Enclosing the natural occupation numbers of 4-aminobenzoic acid

4-Aminobenzoic acid, C₇H₇NO₂, has the SMILES Nc1ccc(C(=O)O)cc1, whose order numbers its heavy atoms. It is held planar, with these (y, z) in Å: N1 (−0.07, −3.08), C2 (−0.07, −1.70), C3 (−1.28, −0.98), C4 (−1.27, 0.41), C5 (−0.06, 1.12), C6 (−0.11, 2.59), O7 (−1.12, 3.27), O8 (1.13, 3.17), C9 (1.15, 0.40), C10 (1.15, −0.99), H on N1 (0.79, −3.60), H on N1 (−0.94, −3.59), H on O8 (0.95, 4.13). The other hydrogens lie on the outer bisectors, with C–H = 1.09 Å. Ĥ is the Coulomb Hamiltonian of 8 of its 12 valence π electrons (64 electrons in all are frozen) in 8 orbitals: π₃² π₄² π₅² π₆² of Hartree–Fock (RHF) in 6-31G, and the 4 virtual π combinations closest to the STO-3G space. Its rounded integrals define a finite-basis problem, not the continuum one. Energies are in mEh, with totals counted from E(RHF) = −473.163 Eh. The Fock levels are π₃ −482 (42% on O8), π₄ −449 (31% on N1), π₅ −350 (27% each on C10 and C3), π₆ −303 (27% on C5), π₇ 164 (25% on C6), π₈ 226, π₉ 306 (31% on C6) and π₁₀ 463 (20% on C5). Percentages are uncertified weights of orbitals on atoms and, below, of vectors in excitations i → a of the RHF determinant (only the largest are listed).

ψ is the lowest of 1764 ¹A′ states (in Cs), and n₁ ≥ … ≥ n₈ are the eigenvalues of its spin-summed one-electron density matrix. Given sharp floors L under its energy and β under the next level, bound them from the energies E and occupations of trial states φ: the normalized Møller–Plesset wavefunctions through a given order. Bounds are rounded outwards. Widths are taken from the printed bounds; other table entries, intermediate steps and diagnostics use unrounded values.

As an exception, sums of occupations come from their rounded bounds. The margin (±) from Weyl's inequality is rounded up.

The second ¹A′ level (43% π₆ → π₈), rounded down, is β = 188. A verified Cholesky factorization of Ĥ − β plus a rank-one term proves that only ψ lies below it (this step needs the whole matrix, and is not timed below). A converged Temple bound gives L ≈ −59.522. By Eckart, the angle between φ and ψ has sin²θ ≤ (E − L)/(β − L). Half of any orbital's occupation is a probability, sin²α, and no measurement separates two states by more than their angle, so α moves by at most θ. By min–max this holds for each n_k.

Order 2 lies 2.8498 above L, so θ ≤ arcsin √(2.8498/247.522) ≈ 0.1076. Its n₅ = 0.0386 has α = 0.1393, so ψ's lies between 2 sin²(0.1393 − θ) and 2 sin²(0.1393 + θ), in [0.002, 0.120]. Its n₄ = 1.9598 has α = 1.4286, so ψ's lies between 2 sin²(1.4286 − θ) and 2 sin²(1.4286 + θ), in [1.877, 1.998]. Weyl's inequality with the trace distance gives only n₅ = 0.0386 ± 0.215, which does not even prove it positive. The last column divides by the uncertified true n₅ = 0.0599.
φ | dimension | ms to find φ | E − L | θ ≤ | true θ (uncertified) | n₄ of φ | of ψ | n₅ of φ | of ψ | width/n₅
RHF | 1 | <0.1 | 59.5 | 0.513 | 0.28 | 2 | [1.519, 2] | 0 | [0, 0.481] | 8.0
order 1 | 153 | 3 | 10.6 | 0.209 | 0.13 | 1.9769 | [1.806, 2] | 0.0222 | [0, 0.191] | 3.2
order 2 | 1195 | 6 | 2.85 | 0.108 | 0.073 | 1.9598 | [1.877, 1.998] | 0.0386 | [0.002, 0.120] | 2.0
order 3 | 1747 | 7 | 0.823 | 0.0577 | 0.039 | 1.9500 | [1.907, 1.980] | 0.0483 | [0.019, 0.091] | 1.2
order 4 | 1764 | 9 | 0.236 | 0.0309 | 0.021 | 1.9446 | [1.922, 1.964] | 0.0539 | [0.035, 0.076] | 0.68
order 6 | 1764 | 12 | 0.0171 | 0.00833 | 0.0053 | 1.9401 | [1.934, 1.946] | 0.0585 | [0.052, 0.065] | 0.22
order 8 | 1764 | 15 | 0.000960 | 0.00197 | 0.0011 | 1.9389 | [1.9375, 1.9403] | 0.0596 | [0.0583, 0.0610] | 0.045

With order 8's θ ≤ 0.00197:
occupation | φ's natural orbital | in φ | α | in ψ
n₁ | 48% π₄ | 1.9867 | 1.4890 | [1.9860, 1.9873]
n₂ | 59% π₃ | 1.9735 | 1.4553 | [1.9725, 1.9744]
n₃ | 83% π₆ | 1.9448 | 1.4039 | [1.9434, 1.9461]
n₄ | 100% π₅ | 1.9389 | 1.3951 | [1.9375, 1.9403]
n₅ | 99% π₈ | 0.0596 | 0.1735 | [0.0583, 0.0610]
n₆ | 85% π₇ | 0.0556 | 0.1675 | [0.0543, 0.0570]
n₇ | 86% π₉ | 0.0265 | 0.1153 | [0.0255, 0.0274]
n₈ | 98% π₁₀ | 0.0145 | 0.0851 | [0.0137, 0.0152]

The weak occupations, from n₅ on, add up to [0.1518, 0.1606], while 8 less the others gives [0.1519, 0.1606]. Between 0.02 and 1.98, a common rule for choosing active orbitals, lie n₂ to n₇, and provably no others. Lowering L by 0.1 would widen n₅ to [0.046, 0.075], by 1 to [0.024, 0.111] and by 10 to [0, 0.265].